Bounds on the charge gap of a C₁₂H₁₀ non-Kekulé diradical with two pentagons in the Hubbard model

The molecule is C₁₂H₁₀, with the SMILES [CH2]C(=C)C1=CC2=C([CH2])C=CC2=C1. Its 12 carbons, numbered in that order, have one π orbital each, and the 13 bonds are 1–2–3, 4–5–6–7–8, 9–10–11–12, 2–4, 4–12, 6–11 and 7–9. The Hamiltonian is H = −t Σ hᵢⱼ + U Σ nᵢ↑nᵢ↓, where hᵢⱼ = Σσ (c†ᵢσ cⱼσ + h.c.) hops along a bond. Here t = 1 and U = 1.5, so energies are in units of t.

E(N) is the lowest energy of this finite lattice model with N π electrons and any spin. We bound Δ = E(13) + E(11) − 2E(12), the model's ionization energy less its electron affinity.

Bounds are rounded outwards (lower ones down, upper ones up). Differences and percentages come from the printed numbers.

The Hückel levels are −2.4480, −1.8941, −1.2930, −1.0887, −0.4480, −0.3408, 0, 0.4719, 1.1148, 1.7559, 2.0500 and 2.1200, so 12 free electrons close a shell below a gap of 0.3408. Atom by atom, the frontier orbitals are (0.12, 0.04, 0.12, −0.22, −0.46, 0.06, 0.14, 0.42, −0.44, −0.29, 0.34, 0.35) at −0.3408 and (0.71, 0, −0.71, 0, 0, 0, 0, 0, 0, 0, 0, 0) at 0.

energy | N = 11 | N = 12 | N = 13 | second difference
free electrons | −14.6844 | −15.0252 | −15.0252 | 0.3408
least interaction energy | 0 | 0 | 1.5 | 1.5
best determinant found (upper bounds) | −10.911 | −10.487 | −9.952 | 0.111
Lanczos vector (upper bounds) | −11.267 | −10.899 | −10.385 | 0.146

The Lanczos vectors have spins 1/2, 1 and 1/2. To prove Δ > 0, lower bounds on E(11) and E(13) must add up to more than 2×(−10.899) = −21.798. For each N we minimize ⟨H⟩ over moments for which ⟨A†B⟩ is a positive semidefinite matrix and ⟨A†(Σnᵢ − N)⟩ = 0, averaging over the symmetry (1↔3), and verify the dual solution in interval arithmetic. For N = 11 and 13 every multiplet has a member with total Sᶻ = ½, so that is fixed too. Rung 0 draws A and B from 1, cᵢσ, nᵢ, nᵢ↑nᵢ↓, cᵢ↑cᵢ↓ and the spins Sᵢ, and each later rung adds a family, all together with adjoints, spin-rotated images and i ↔ j.

rung | added | most moments | seconds | E(11) ≥ | E(12) ≥ | E(13) ≥ | Δ ≥ | Δ ≤
0 | – | 758 | 2.0 | −14.607 | −14.614 | −13.525 | −6.334 | 7.576
1 | nᵢ↓cᵢ↑ on the 12 atoms | 1092 | 3.0 | −11.987 | −11.609 | −10.766 | −0.955 | 1.566
2 | Sᶻᵢcⱼ↑ + S⁻ᵢcⱼ↓ on the 13 bonds | 2516 | 23 | −11.631 | −11.242 | −10.535 | −0.368 | 0.832
3 | c†ᵢσ cⱼσ′ and cᵢσ cⱼσ′ on the 13 bonds | 4472 | 104 | −11.608 | −11.219 | −10.523 | −0.333 | 0.786

No rung decides the sign of Δ, which the trial states put at 0.146. The last brackets on the three energies are 0.341, 0.320 and 0.138 wide, which makes that on Δ 1.119 wide, or 766% of the trial states' |Δ|.

Rung 2 gives these bounds when it is told less about the sector.

rung 2 with | E(11) ≥ | E(12) ≥ | E(13) ≥ | Δ ≥ | Δ ≤
no condition on Sᶻ | −11.644 | −11.242 | −10.572 | −0.418 | 0.832
only ⟨Σnᵢ⟩ = N | −11.644 | −11.242 | −10.572 | −0.418 | 0.832

These are some of the last rung's uncertified moments, with the symmetry-averaged trial states' in brackets.

moment | N = 11 | N = 12 | N = 13
⟨n₁⟩ | 0.857 (0.619) | 0.947 (0.987) | 1.036 (1.030)
⟨n₂⟩ | 0.919 (0.887) | 0.964 (0.982) | 1.017 (1.010)
⟨n₄⟩ | 0.964 (1.066) | 1.062 (0.993) | 1.138 (1.152)
⟨n₅⟩ | 0.908 (0.942) | 0.999 (1.006) | 1.112 (1.126)
⟨n₆⟩ | 0.997 (1.113) | 1.088 (1.066) | 1.163 (1.175)
⟨n₇⟩ | 0.942 (0.974) | 0.985 (1.004) | 1.031 (1.019)
⟨n₈⟩ | 0.857 (0.890) | 0.936 (0.979) | 1.032 (1.010)
Σ⟨nᵢ↑nᵢ↓⟩ | 1.558 (1.946) | 2.006 (2.179) | 2.639 (2.784)

For other values of U rung 2 gives:

U | E(11) | E(12) | E(13) | Δ ≥ | trial Δ | Δ ≤
1 | [−12.470, −12.296] | [−12.303, −12.104] | [−11.905, −11.827] | −0.167 | 0.085 | 0.483
2 | [−10.913, −10.443] | [−10.306, −9.867] | [−9.275, −9.041] | −0.454 | 0.250 | 1.128
4 | [−8.841, −8.020] | [−7.496, −6.799] | [−5.072, −4.511] | −0.315 | 1.067 | 2.461
8 | [−6.743, −5.657] | [−4.554, −3.896] | [1.158, 2.017] | 2.207 | 4.152 | 5.468
16 | [−5.191, −4.098] | [−2.419, −2.029] | [10.789, 11.725] | 9.656 | 11.685 | 12.465